Sum-rule bounds on the Van Vleck susceptibility of carbonyl fluoride

Carbonyl fluoride, F₂CO, is planar (yz), with C–O in that order along the twofold axis z. It has C–F = 1.32 Å, C–O = 1.17 Å and ∠FCO = 126°. Ĥ is the Coulomb Hamiltonian of 10 electrons (22 more are frozen) in 10 orbitals: 1a₂² 8a₁² 4b₂² 2b₁² 5b₂² of Hartree–Fock (RHF) in aug-cc-pVDZ, and the 5 virtual combinations spanning their coupled response to a magnetic field along x. Its rounded integrals define a finite-basis problem, not the continuum one. Energies are in Eh, with totals counted from E(RHF) = −311.654 Eh. The Fock levels are 1a₂ −0.726 (100% on F), 8a₁ −0.708 (55% on O), 4b₂ −0.704 (99% on F), 2b₁ −0.580 (66% on O), 5b₂ −0.560 (82% on O), v₁ 0.774, v₂ 0.938, v₃ 1.013, v₄ 1.188 and v₅ 1.383. Percentages are uncertified weights of orbitals on sets of like atoms and, below, of vectors in excitations i → a of the RHF determinant (only the largest are listed).

ψ is the lowest of 4936 ¹A₁ states (in C₂v). An excited state n, at ω above it, has strength s = |⟨n|L_x|ψ⟩|², with the electrons' angular momentum taken about the centre of nuclear charge. Bound ξ_xx = ½Σs/ω in atomic units, from the sums m_k = Σsωᵏ, which are expectation values in ψ, and a sharp floor under ω. Bounds are rounded outwards. Widths are taken from the printed bounds; other table entries, intermediate steps and diagnostics use unrounded values.

L_x takes ψ into 4836 excited ¹B₂ states, as 21% 4b₂ → v₄, 20% 5b₂ → v₁ and 18% 8a₁ → v₂. The lowest (96% 5b₂ → v₁) has ω ≥ Δ = 0.997. Both ψ and Δ come from an untimed diagonalization, and are then verified. The sums are m₀ = 46.7025, m₁ = 64.1112, m₂ = 91.0809 and m₃ = 133.697. Putting every ω at Δ gives Unsöld's ξ_xx ≤ ½m₀/Δ = 23.351/0.997 ≈ 23.5. The mean is a₁ = m₁/m₀ = 1.3728, so by convexity ξ_xx ≥ 23.351/1.3728 ≈ 17.0. With the variance b₁² = m₂/m₀ − a₁² ≈ 0.0658, the worst case is a 2×2 matrix with elements a₁, b₁ and a* that has one level at Δ. That needs a* = 0.997 + 0.0658/(1.3728 − 0.997) ≈ 1.172, so ξ_xx ≤ 23.351/(1.3728 − 0.0658/1.172) ≈ 17.74. From m₃ the true element is a₂ ≈ 1.448, and 23.351/(1.3728 − 0.0658/1.448) ≈ 17.592 is a lower bound again. In general the sums through m_2k fix k Lanczos steps, and ξ_xx = ½m₀/(a₁ − b₁²/(a₂ − b₂²/…)). As the derivatives of 1/ω alternate in sign, this is too low when cut off after a_k (Gauss), and too high when closed by the a* that puts a pole at Δ (Radau):
k | a_k | b_k | a* | ξ_xx ≥ | ≤ | width/middle
1 | 1.373 | 0.2565 | 1.172 | 17.01 | 17.74 | 4.2%
2 | 1.448 | 0.3521 | 1.446 | 17.592 | 17.631 | 0.22%
3 | 2.198 | 0.9450 | 2.185 | 17.6171 | 17.6230 | 0.033%
4 | 2.487 | 0.6889 | 2.570 | 17.6221 | 17.6227 | 0.0034%

The 4 steps take 100 ms. At k = 2, Gauss puts the rounded strengths 26.74 at 1.151 and 19.97 at 1.670, and Radau 10.46 at 0.997, 29.91 at 1.399 and 6.33 at 1.871. The uncertified spectrum's main lines are 8.10 at 0.997 (96% 5b₂ → v₁), 12.3 at 1.331 (76% 8a₁ → v₂) and 9.52 at 1.759 (96% 1a₂ → v₅). Radau's pole at Δ gives 30% of its bound, and the real level 23% of ξ_xx. The upper side has 21% of the unrounded slack.

For comparison, coupled Hartree–Fock with all electrons and all of aug-cc-pVDZ gives ξ_xx = 30.1 (uncertified).